A quantum dot of 22 unit cubes in three layers

Layer 1:
· · A · ·
· B C D ·
E F G · ·
· H I · ·

Layer 2:
· J · · ·
· K L M N
O P Q · ·
· · · · ·

Layer 3:
· R · · ·
· S T · ·
· U V · ·
· · · · ·

Layers are stacked along z, with x to the right and y up the page. Bound the lowest eigenvalue λ of the continuum −∇² in the union of A to V, with ψ = 0 on its surface. Then bound the probabilities of some well-occupied cubes.

Bounds, including those on probabilities, are rounded outwards (lower ones down, upper ones up). Gaps and the probabilities' ranges come from the printed bounds.

Enlarging the dot lowers λ, so the enclosing 5×4×3 box gives λ ≥ π²(1/25 + 1/16 + 1/9) ≥ 2.108. The ball of the same volume 22, with a radius just under 1.7383, lies lower too (Faber–Krahn), so λ ≥ π²/1.7383² ≥ 3.266. Along a wall-to-wall chord of length ℓ, the kinetic energy is at least π²/ℓ² per unit probability. Summed over the axis-parallel chords through a point, 1/ℓ² is 1/16 + 1/9 + 1/9 = 41/144 in C, G and K; 1/9 + 1/9 + 1/9 = 1/3 in B, F and P; 1/16 + 1/9 + 1/4 = 61/144 in L; 1/9 + 1/9 + 1/4 = 17/36 in Q, S and U; 1/9 + 1/4 + 1/4 = 11/18 in T and V; 1/16 + 1/4 + 1 = 21/16 in I and M; and no less in A, D, E, H, J, N, O and R. So λ ≥ 41π²/144 ≥ 2.810.

A plane section, which costs at least its own lowest level (certified separately), can replace two of the chords. Each cube then pays for its section and for the chord normal to it.

normal | sections and their lower bounds | a cheapest cube | λ ≥
x | BFHJKPRSU 2.68; ACGILQTV 3.39; DM, EO 12.33; N 19.73 | K: 2.68 + π²/16 | 3.29
y | BCDKLMNST 2.69; EFGOPQUV 2.72; HI, JR 12.33; A 19.73 | C: 2.69 + π²/16 | 3.30
z | ABCDEFGHI 3.10; JKLMNOPQ 4.29; RSTUV 4.69 | B: 3.10 + π²/9 | 4.19

The inscribed 2×2×3 box BCFGKLPQSTUV gives λ ≤ 11π²/18 ≤ 6.032. A better trial state mixes the normalized ground states of four boxes, each extended by zero: u₁ on BCFGKLPQSTUV (2×2×3, level 6.032), u₂ on BCDKLM (3×1×2, level 13.44), u₃ on EFGOPQ (3×1×2, level 13.44) and u₄ on JKPRSU (1×3×2, level 13.44). Where they overlap, (∫uᵢuⱼ, ∫∇uᵢ·∇uⱼ) is (0.394, 1.84) for u₁u₂, u₁u₃ and u₁u₄; (0.0816, −0.0223) for u₂u₄ and u₃u₄. These are rounded to the safe side, and ψ = 20u₁ + u₂ + u₃ + 2u₄ has ∫ψ² ≥ 469.6928 and ∫|∇ψ|² ≤ 2787.6616, so λ ≤ 5.936.

Hersch's method gives each shared face its own number p, and adds p∫ψ² over that face to the energy on one side and −p∫ψ² on the other, which changes nothing in total. Each cube then separates into intervals with these Robin coefficients at their ends (∞ at walls), and λ is at least the lowest cube's level. The table gives each interval's two coefficients and its ground state, with rounded constants and coordinates measured within the cube, and adds up the exact levels, each rounded down.

cube | x ends: ground state | y | z | level ≥
A | (∞, ∞): sin(πx) | (−3.8, ∞): sinh(3.80(1−y)) | (∞, ∞): sin(πz) | 9.86 − 14.42 + 9.86 = 5.30
B | (∞, −0.1): sin(1.50x) | (−0.3, ∞): sin(1.35(1−y)) | (∞, −0.6): sin(1.05z) | 2.26 + 1.82 + 1.10 = 5.18
C | (0.1, 2.5): sin(1.20(1−x) + 0.45) | (0.3, 3.8): sin(1.42(1−y) + 0.36) | (∞, −0.3): sin(1.35z) | 1.45 + 2.01 + 1.82 = 5.28
D | (−2.5, ∞): sinh(2.46(1−x)) | (∞, ∞): sin(πy) | (∞, −0.5): sin(1.17z) | −6.08 + 9.86 + 1.35 = 5.13
E | (∞, −2.5): sinh(2.46x) | (∞, ∞): sin(πy) | (∞, −0.5): sin(1.17z) | −6.08 + 9.86 + 1.35 = 5.13
F | (2.5, 0): cos(1.14(1−x)) | (2.8, 0.3): sin(1.34y + 0.45) | (∞, −0.2): sin(1.43z) | 1.30 + 1.80 + 2.05 = 5.15
G | (0, ∞): cos(πx/2) | (2.5, −0.3): sin(0.903y + 0.35) | (∞, −0.3): sin(1.35z) | 2.46 + 0.81 + 1.82 = 5.09
H | (∞, 0.4): sin(1.79x) | (∞, −2.8): sinh(2.78y) | (∞, ∞): sin(πz) | 3.20 − 7.72 + 9.86 = 5.34
I | (−0.4, ∞): sin(1.26(1−x)) | (∞, −2.5): sinh(2.46y) | (∞, ∞): sin(πz) | 1.59 − 6.08 + 9.86 = 5.37
J | (∞, ∞): sin(πx) | (−2.9, ∞): sinh(2.88(1−y)) | (∞, 0.8): sin(1.96z) | 9.86 − 8.31 + 3.83 = 5.38
K | (∞, 0.3): sin(1.74x) | (−0.3, 2.9): sin(0.948(1−y) + 0.32) | (0.6, 0.7): cos(1.08z − 0.51) | 3.03 + 0.89 + 1.16 = 5.08
L | (−0.3, 2.8): sin(0.938(1−x) + 0.32) | (0.4, ∞): sin(1.79(1−y)) | (0.3, 0.9): cos(1.01z − 0.29) | 0.87 + 3.20 + 1.02 = 5.09
M | (−2.8, 3.8): sinh(2.80(1−x) + 0.94) | (∞, ∞): sin(πy) | (0.5, ∞): sin(1.84(1−z)) | −7.83 + 9.86 + 3.37 = 5.40
N | (−3.8, ∞): sinh(3.80(1−x)) | (∞, ∞): sin(πy) | (∞, ∞): sin(πz) | −14.42 + 9.86 + 9.86 = 5.30
O | (∞, −2.8): sinh(2.78x) | (∞, ∞): sin(πy) | (0.5, ∞): sin(1.84(1−z)) | −7.72 + 9.86 + 3.37 = 5.51
P | (2.8, −0.1): sin(1.10x + 0.38) | (∞, 0.3): sin(1.74y) | (0.2, 0.9): cos(0.959z − 0.21) | 1.22 + 3.03 + 0.91 = 5.16
Q | (0.1, ∞): sin(1.63(1−x)) | (∞, −0.4): sin(1.26y) | (0.3, 0.7): cos(0.945z − 0.31) | 2.66 + 1.59 + 0.89 = 5.14
R | (∞, ∞): sin(πx) | (−2.3, ∞): sinh(2.25(1−y)) | (−0.8, ∞): sin(0.759(1−z)) | 9.86 − 5.06 + 0.57 = 5.37
S | (∞, 0.3): sin(1.74x) | (0, 2.3): cos(1.12y) | (−0.7, ∞): sin(0.921(1−z)) | 3.03 + 1.25 + 0.84 = 5.12
T | (−0.3, ∞): sin(1.35(1−x)) | (0.3, ∞): sin(1.74(1−y)) | (−0.9, ∞): sin(0.542(1−z)) | 1.82 + 3.03 + 0.29 = 5.14
U | (∞, 0): sin(πx/2) | (∞, 0): sin(πy/2) | (−0.9, ∞): sin(0.542(1−z)) | 2.46 + 2.46 + 0.29 = 5.21
V | (0, ∞): cos(πx/2) | (∞, −0.3): sin(1.35y) | (−0.7, ∞): sin(0.921(1−z)) | 2.46 + 1.82 + 0.84 = 5.12

Hence λ ≥ 5.08, set by K, which beats the planes' 4.19. Subdividing tightens this. Each row below uses the optimal p on its grid for the lower bound, and Rayleigh–Ritz with piecewise triquadratic functions for the upper one. Graded parts grow as 1:3:5 from both ends.

parts per side | numbers p | functions | lower | upper | gap/upper | time
1 | 34 | 73 | 5.16 | 5.61 | 8.0% | 20 ms
2 equal | 400 | 947 | 5.27 | 5.53 | 4.7% | 90 ms
4 equal | 3712 | 9319 | 5.38 | 5.50 | 2.2% | 1.1 s
4 graded | 3712 | 9319 | 5.411 | 5.490 | 1.4% | 1.3 s
6 graded | 13104 | 33563 | 5.445 | 5.485 | 0.73% | 14 s

Add a potential ±v where the ground state has probability P. As a trial state it gives λ(±v) ≤ λ ± vP, so with λ ≤ 5.485, Hersch's lower bounds on λ(+v) and λ(−v) confine P.

place | v | λ(+v) ≥ | λ(−v) ≥ | proved range of P | best trial state
K | 2 | 5.684 | 5.059 | 9.9% to 21.3% | 15.4%
L | 2 | 5.684 | 5.057 | 9.9% to 21.4% | 15.4%
P | 2 | 5.676 | 5.067 | 9.5% to 20.9% | 15.1%